How much do the electrons of Xe²²⁺ repel?

Xe²²⁺ (germanium-like xenon) has 32 electrons and a fixed nucleus, with H = Σᵢ(−½∇ᵢ² − 54/rᵢ) + W (continuum, nonrelativistic, atomic units), where W sums 1/rᵢⱼ over 496 pairs. Bound ⟨W⟩ and ⟨Σ1/rᵢ⟩ in an exact ground state, of energy E.

Bounds are rounded outwards (lower ones down, upper ones up). The gap and percentages come from the printed numbers.

The Hartree–Fock determinant [Ar] 3d¹⁰ 4s² 4p² ³P gives E ≤ −7018. So for any number t, a lower bound L on H + tW gives, in the ground state, t⟨W⟩ ≥ L − E ≥ L + 7018. Smearing the 32 electrons to Gaussians of width s lowers their repulsion, and their difference from a screening charge (charges q shaped like exp(−r²/a²)) has a positive Coulomb energy. Dropping that square gives Onsager's inequality W ≥ Σᵢu(rᵢ) − D, with u(r) = maxₛ[Σq erf(r/√(a² + s²))/r − 1/(√(2π)s)] and D = ΣΣqq′/√(π(a² + a′²)). That leaves independent electrons, whose lowest levels we add up. At t = 0, (q, a) = (1.8, 0.028), (5.8, 0.08), (16.6, 0.22), (7.7, 0.5) gives D ≤ 1910.81 (the unrounded sum of self-energies near 46.2, 168, 500, 47.3 and cross terms near 139, 152, 31.2, 464, 99.5, 264). At a few radii, with one term for each Gaussian and the smeared electron's self-energy last, adding the terms as rounded:

r | best s | u(r) | screened charge 54 − ru
0.02 | 0.020 | 53 + 78 + 85 + 17 − 20 = 213 | 49.7
0.05 | 0.029 | 33.1 + 68.9 + 83.0 + 17.3 − 13.8 = 188.5 | 44.6
0.1 | 0.045 | 17.9 + 50.8 + 78.2 + 17.1 − 8.9 = 155.1 | 38.5
0.2 | 0.075 | 9.0 + 28.7 + 64.4 + 16.3 − 5.3 = 113.1 | 31.4
0.5 | 0.18 | 3.60 + 11.60 + 32.77 + 12.58 − 2.22 = 58.33 | 24.8
1 | 0.42 | 1.80 + 5.79 + 16.55 + 7.47 − 0.95 = 30.66 | 23.3
2 | 0.91 | 0.90 + 2.89 + 8.28 + 3.83 − 0.44 = 15.46 | 23.1

Lower bounds on the filled levels of −½∇² − 54/r + u are 1s² −1251.97, 2s² −214.11, 2p⁶ −204.19, 3s² −63.34, 3p⁶ −58.99, 3d¹⁰ −50.78, 4s² −27.79, 4p² −26.04, so E ≥ −5253.38 − 1910.81 ≥ −7165. That gap, 147 or 2.1% of the upper bound's size, gets divided by t, so t can't be small, while a large t distorts the atom.

The ground state's kinetic energy is |E| (virial theorem), so rescaling it gives the sharper 2|E| − t⟨W⟩ ≤ 2√(|E||L|). As |E| − √(|E||L|) grows with |E| here, 7018 may stand for |E|. The table shows both versions.

t | L | ⟨W⟩, plain | ⟨W⟩, rescaled
−1 | −9113 | ≤ 2095 | ≤ 1959
−0.95 | −9005 | ≤ 2092 | ≤ 1962
−0.7 | −8480 | ≤ 2089 | ≤ 1990
−0.5 | −8080 | ≤ 2124 | ≤ 2050
−0.3 | −7700 | ≤ 2274 | ≤ 2221
−0.15 | −7427 | ≤ 2727 | ≤ 2689
0.15 | −6914 | ≥ 693 | ≥ 695
0.3 | −6675 | ≥ 1143 | ≥ 1157
0.5 | −6375 | ≥ 1286 | ≥ 1316
0.7 | −6098 | ≥ 1314 | ≥ 1360
1 | −5745 | ≥ 1273 | ≥ 1336
1.5 | −5325 | ≥ 1128 | ≥ 1206

At t = −1, the repulsion is gone, and L = −54²(2/2 + 8/8 + 18/18 + 4/32). Hence ⟨W⟩ ≤ 2(7018 − √(7018 × 9113))/(−1) ≤ 1959.

At t = 0.7, with u and D multiplied by 1.7, (q, a) = (2, 0.03), (6.7, 0.093), (16.3, 0.3), (6.8, 0.91) gives 1.7D ≤ 2536.44 (the unrounded sum of self-energies near 90.4, 327, 601, 34.5 and cross terms near 263, 207, 28.7, 667, 95.5, 222) and, per electron, the lower bounds 1s² −1154.53, 2s² −145.67, 2p⁶ −131.41, 3s² −18.87, 3p⁶ −13.85, 3d¹⁰ −4.70, 4s² −1.63, 4p² −0.75, so H + tW ≥ −3561.46 − 2536.44 ≥ −6098. Hence ⟨W⟩ ≥ 2(7018 − √(7018 × 6098))/0.7 ≥ 1360.

So 1360 ≤ ⟨W⟩ ≤ 1959, around the determinant's 1820. The width is 33% of that value and 4.1 times the energy gap, and rescaling removed 23% of the plain interval. The virial theorem also gives 54⟨Σ1/rᵢ⟩ = ⟨W⟩ + 2|E|, so ⟨Σ1/rᵢ⟩ is between (1360 + 14036)/54 ≥ 285 and (1959 + 14330)/54 ≤ 302. The determinant has 2 × 53.5 + 2 × 12.3 + 6 × 12.3 + 2 × 4.6 + 6 × 4.5 + 10 × 4.4 + 2 × 2.1 + 2 × 2.0 ≈ 294, subshell by subshell. The ratio of repulsion to nuclear attraction, ⟨W⟩/(⟨W⟩ + 2|E|), lies between 0.086 and 0.123.